Two-electron density-matrix bounds for quartet TlC, (7e, 8o)

The bond length is set to 2.30 Å. H is the Coulomb Hamiltonian of 7 electrons in the 8 natural orbitals of a ⁴A₂ CASSCF/def2-SVP (core potential on Tl) solution, with 10 inner orbitals (5 a₁, 1 a₂, 2 b₁, 2 b₂) kept full. This finite model is defined by its integrals in double precision, and its lower bounds say nothing about the continuum.

Orbitals (C2v labels; main atomic weights):
1 (a₁): σ; Tl 6s 68%, C 2s 24%
2 (a₁): mixed σ; C 2s 55%, Tl 6s 24%
3 (a₁): σ; C 2p 74%, Tl 6p 15%
4 (b₁), 5 (b₂): π; C 2p 86%, Tl 6p 13%
6 (a₁): σ*; Tl 6p 57%, C 2p 20%
7 (b₁), 8 (b₂): π*; Tl 6p 78%, C 2p 13%

The determinant Φ with occupations |22111000⟩ and unpaired spins up lies at −209.2135 hartree. E is H's lowest quartet eigenvalue, in millihartree (mEh) from there, and −E will be called the correlation energy. How closely does each positivity condition bound E, and what does it forbid?

Energy bounds are rounded outwards (lower ones down, upper ones up). The gaps and percentages that follow come from the printed numbers, and are rounded down where marked ≥.

⟨H⟩ is linear in the one- and two-electron density matrices (the moments), so its minimum under conditions that every state obeys is a lower bound, here certified in interval arithmetic. The minimizing moments are called the optimum. With annihilators a, occupations n = a†a and their total N, ⟨B†B⟩ ≥ 0 for any linear combination B of monomials aa (D), a†a† (Q) or a†a (G). For aaa (T1) or a†aa (T2), the three-electron terms cancel in ⟨B†B + BB†⟩ ≥ 0. With S_z = S = 3/2, the sum rules are ⟨X(N↑ − 5)⟩ = ⟨X(N↓ − 2)⟩ = ⟨XS₊⟩ = 0 for X = 1 or a†a. They fix 10 ↑↑, 10 ↑↓ and 1 ↓↓ electron pairs, and 3, 18 and 15 hole pairs. The 876 distinct moments fill blocks of these sizes.
operators | A₁ | A₂ | B₁ | B₂
D, Q, ΔS_z = 0 | 24 | 8 | 16 | 16
D, Q, ΔS_z = ±1 | 8 | 4 | 8 | 8
G, ΔS_z = 0 | 48 | 16 | 32 | 32
G, ΔS_z = ±1 | 24 | 8 | 16 | 16
T1, ΔS_z = ±1/2 | 64 | 48 | 56 | 56
T1, ΔS_z = ±3/2 | 12 | 16 | 14 | 14
T2, ΔS_z = ±1/2 | 224 | 144 | 184 | 184
T2, ΔS_z = ±3/2 | 64 | 48 | 56 | 56

H couples Φ by V = 46 mEh to a function with occupations |21201010⟩ that lies Δ = 467 above it, so those two alone reach about Δ/2 − √(V² + Δ²/4) = −4.5. Full CI (352 ⁴A₂ functions) gives a state Ψ with the leading weights |22111000⟩ 0.938, |21201010⟩ 0.0060, |21210001⟩ 0.0060, |21111100⟩ 0.0053, |22100011⟩ 0.0047, |22001110⟩ 0.0035 and occupations 1.977, 1.952, 1.002, 0.985, 0.985, 0.035, 0.032, 0.032. Ψ proves E ≤ −51.178 and is numerically exact, so a lower bound's gap to that is its own slack. Among cheaper upper bounds, CISD (83 functions) gives −47.5, CISDT (220 functions) gives −50.56 and CISDTQ (330 functions) gives −51.170, with excitations counted by orbital occupations.

In the ladder, Pauli caps each spin orbital at one electron. An eigenvalue is the least value of a condition's mean square over B with coefficients of norm 1, and the last column has those below −10⁻⁵ of the next two conditions, at each optimum.
conditions | E ≥ | gap | gap over −E | seconds | eigenvalues
D | −2614 | 2562.822 | 5008% | 0.5 | Q −2.4, G −9.8
D+Pauli | −1690 | 1638.822 | 3202% | 0.3 | Q −0.94, G −3.8
DQ | −549 | 497.822 | 973% | 0.4 | G −1.3, T1 −0.44
DG | −65.81 | 14.632 | 29% | 0.6 | Q −0.015, T1 −0.018
DQG | −59.36 | 8.182 | 16% | 0.7 | T1 −0.016, T2 −0.019
DQG+T1 | −54.28 | 3.102 | 6.1% | 1.4 | T2 −0.0042
DQG+T2 | −51.422 | 0.244 | 0.48% | 9.2 | T1 −0.00004
DQG+T1+T2 | −51.421 | 0.243 | 0.47% | 11 | –

D alone lets orbital 2 [mixed σ] hold 3.25 electrons, and Pauli closes 36% of the D gap.

The D+Pauli optimum violates Q, for example on orbitals 1 [σ] and 2 [mixed σ]. Take B₁ = a†₂↑a†₂↓ and B₂ = a†₁↑a†₁↓.
rounded mean of | Ψ | D+Pauli
B₁†B₁ = (1−n₂↑)(1−n₂↓) = 1 − n₂↑ − n₂↓ + n₂↑n₂↓ | 0.007 | 0.290
B₂†B₂ = (1−n₁↑)(1−n₁↓) = 1 − n₁↑ − n₁↓ + n₁↑n₁↓ | 0.005 | −0.081
B₁†B₂ = a₂↓a₂↑a†₁↑a†₁↓ = a†₁↑a†₁↓a₂↓a₂↑ | 0.004 | −0.882
The last column's −0.081 for B₂ is already impossible, and the cross term makes it worse. For B = B₁ + B₂, ⟨B†B⟩ = 0.290 − 0.081 − 2×0.882 = −1.555, against 0.020 in Ψ. In all, Q closes 70% of the D+Pauli gap. Imposing this 2×2 block alone gives E ≥ −1614, or 6.7% of the gain from Q. All of Q on these 2 orbitals gives E ≥ −1474, or 19% of that gain.

The DQ optimum violates G, for example on orbitals 4, 5 [π] and 7, 8 [π*]. Take B₁ = a†₅↑a₇↓ and B₂ = a†₄↑a₈↓.
rounded mean of | Ψ | DQ
B₁†B₁ = (1−n₅↑)n₇↓ = n₇↓ − n₅↑n₇↓ | 0.000 | −0.110
B₂†B₂ = (1−n₄↑)n₈↓ = n₈↓ − n₄↑n₈↓ | 0.000 | −0.110
B₁†B₂ = a†₇↓a₅↑a†₄↑a₈↓ = −a†₄↑a†₇↓a₈↓a₅↑ | 0.000 | −0.422
The last column's −0.110 for B₁ is already impossible, and the cross term makes it worse. For B = B₁ + B₂, ⟨B†B⟩ = −0.110 − 0.110 − 2×0.422 = −1.064, against 0.000 in Ψ. In all, G closes 98% of the DQ gap. Imposing this 2×2 block alone gives E ≥ −539, or 2.0% of the gain from G. All of G on these 4 orbitals gives E ≥ −506, or 8.8% of that gain.

The DG optimum violates Q, for example on orbitals 3 [σ], 4 [π], 6 [σ*] and 7 [π*]. Take B₁ = a†₆↑a†₇↑ and B₂ = a†₃↑a†₄↑.
rounded mean of | Ψ | DG
B₁†B₁ = (1−n₆↑)(1−n₇↑) = 1 − n₆↑ − n₇↑ + n₆↑n₇↑ | 0.9547 | 0.9459
B₂†B₂ = (1−n₃↑)(1−n₄↑) = 1 − n₃↑ − n₄↑ + n₃↑n₄↑ | 0.0043 | 0.0012
B₁†B₂ = a₇↑a₆↑a†₃↑a†₄↑ = a†₃↑a†₄↑a₇↑a₆↑ | 0.0579 | 0.0651
In the last column the cross term's size exceeds the Cauchy–Schwarz limit √(0.9459×0.0012) = 0.0337. For B = B₁ − 10B₂, ⟨B†B⟩ = 0.9459 + 100×0.0012 − 20×0.0651 = −0.2361, against 0.2267 in Ψ. In all, Q closes 44% of the DG gap. Imposing this 2×2 block alone gives E ≥ −65.78, or 0.5% of the gain from Q. All of Q on these 4 orbitals gives E ≥ −65.77, or 0.6% of that gain.

The DQG optimum violates T1, for example on orbitals 1 [σ] and 7, 8 [π*]. For B = a₈↑a₇↑a₁↓ (braces are anticommutators), {B†, B} = n₁↓n₇↑n₈↑ + (1−n₁↓)(1−n₇↑)(1−n₈↑) = 1 − n₁↓ − n₇↑ − n₈↑ + n₁↓n₇↑ + n₁↓n₈↑ + n₇↑n₈↑ has the mean 0.011 in Ψ, but −0.005 in that optimum. In all, T1 closes 62% of the DQG gap. Imposing this inequality alone gives E ≥ −59.30, or 1.2% of the gain from T1. All of T1 on these 3 orbitals gives E ≥ −59.30, or 1.2% of that gain.

The DQG optimum violates T2, for example on orbitals 1 [σ], 4, 5 [π] and 7, 8 [π*]. Take B₁ = a†₇↑a₅↑a₁↓ and B₂ = a†₄↑a₈↑a₁↓.
rounded mean of | Ψ | DQG
{B₁†, B₁} = n₁↓n₅↑(1−n₇↑) + (1−n₁↓)(1−n₅↑)n₇↑ = n₇↑ + n₁↓n₅↑ − n₁↓n₇↑ − n₅↑n₇↑ | 0.950 | 0.955
{B₂†, B₂} = n₁↓(1−n₄↑)n₈↑ + (1−n₁↓)n₄↑(1−n₈↑) | 0.014 | 0.001
{B₁†, B₂} = −[n₁↓ + (1−n₁↓)]a†₄↑a†₅↑a₈↑a₇↑ = −a†₄↑a†₅↑a₈↑a₇↑ | 0.067 | 0.087
In the last column the cross term's size exceeds the Cauchy–Schwarz limit √(0.955×0.001) = 0.031. For B = B₁ − 8B₂, ⟨B†B + BB†⟩ = 0.955 + 64×0.001 − 16×0.087 = −0.373, against 0.774 in Ψ. In all, T2 closes 97% of the DQG gap. Imposing this 2×2 block alone gives E ≥ −59.31, or 0.6% of the gain from T2. All of T2 on these 5 orbitals gives E ≥ −58.99, or 4.7% of that gain.

The DQG+T1 optimum violates T2, for example on orbitals 1 [σ], 2 [mixed σ] and 3 [σ]. Take B₁ = a†₃↑a₂↓a₁↓ and B₂ = a†₂↑a₂↓a₁↓.
rounded mean of | Ψ | DQG+T1
{B₁†, B₁} = n₁↓n₂↓(1−n₃↑) + (1−n₁↓)(1−n₂↓)n₃↑ = n₃↑ + n₁↓n₂↓ − n₁↓n₃↑ − n₂↓n₃↑ | 0.0085 | 0.0112
{B₂†, B₂} = n₁↓(1−n₂↑)n₂↓ + (1−n₁↓)n₂↑(1−n₂↓) | 0.0034 | 0.0020
{B₁†, B₂} = −[n₁↓n₂↓ − (1−n₁↓)(1−n₂↓)]a†₂↑a₃↑ = (1 − n₁↓ − n₂↓)a†₂↑a₃↑ | 0.0038 | 0.0053
In the last column the cross term's size exceeds the Cauchy–Schwarz limit √(0.0112×0.0020) = 0.0047. For B = B₁ − 2B₂, ⟨B†B + BB†⟩ = 0.0112 + 4×0.0020 − 4×0.0053 = −0.0020, against 0.0069 in Ψ. In all, T2 closes 92% of the DQG+T1 gap. Imposing this 2×2 block alone gains next to nothing. All of T2 on these 3 orbitals gains next to nothing.

The optima's moments, here and above, are uncertified. In this selection, n with no arrow counts both spins, and S is an orbital's spin.
rounded mean of | Ψ | DQG+T1+T2 | DQG+T1 | DQG | DQ
n₁ | 1.977 | 1.977 | 1.972 | 1.961 | 1.236
n₂ | 1.952 | 1.951 | 1.941 | 1.937 | 1.204
n₃ | 1.002 | 1.002 | 1.002 | 1.003 | 0.879
n₄, n₅ | 0.985 | 0.985 | 0.985 | 0.986 | 0.889
n₆ | 0.035 | 0.035 | 0.037 | 0.042 | 0.465
n₇, n₈ | 0.032 | 0.033 | 0.039 | 0.043 | 0.718
a†₆↑a†₆↓a₂↓a₂↑ | −0.046 | −0.046 | −0.048 | −0.050 | −0.101
a†₇↑a†₇↓a₁↓a₁↑ | −0.040 | −0.040 | −0.041 | −0.042 | 0.168
a†₇↑a†₇↓a₂↓a₂↑ | −0.037 | −0.037 | −0.042 | −0.044 | −0.087
S₄·S₅ | 0.240 | 0.240 | 0.238 | 0.237 | 0.089
S₃·S₄ | 0.237 | 0.236 | 0.234 | 0.231 | 0.107

So −51.421 ≤ E ≤ −51.178. CISD provably holds at least 47.5/59.36 ≥ 80.0% of the correlation energy by DQG, and 47.5/51.421 ≥ 92.3% by DQG+T1+T2.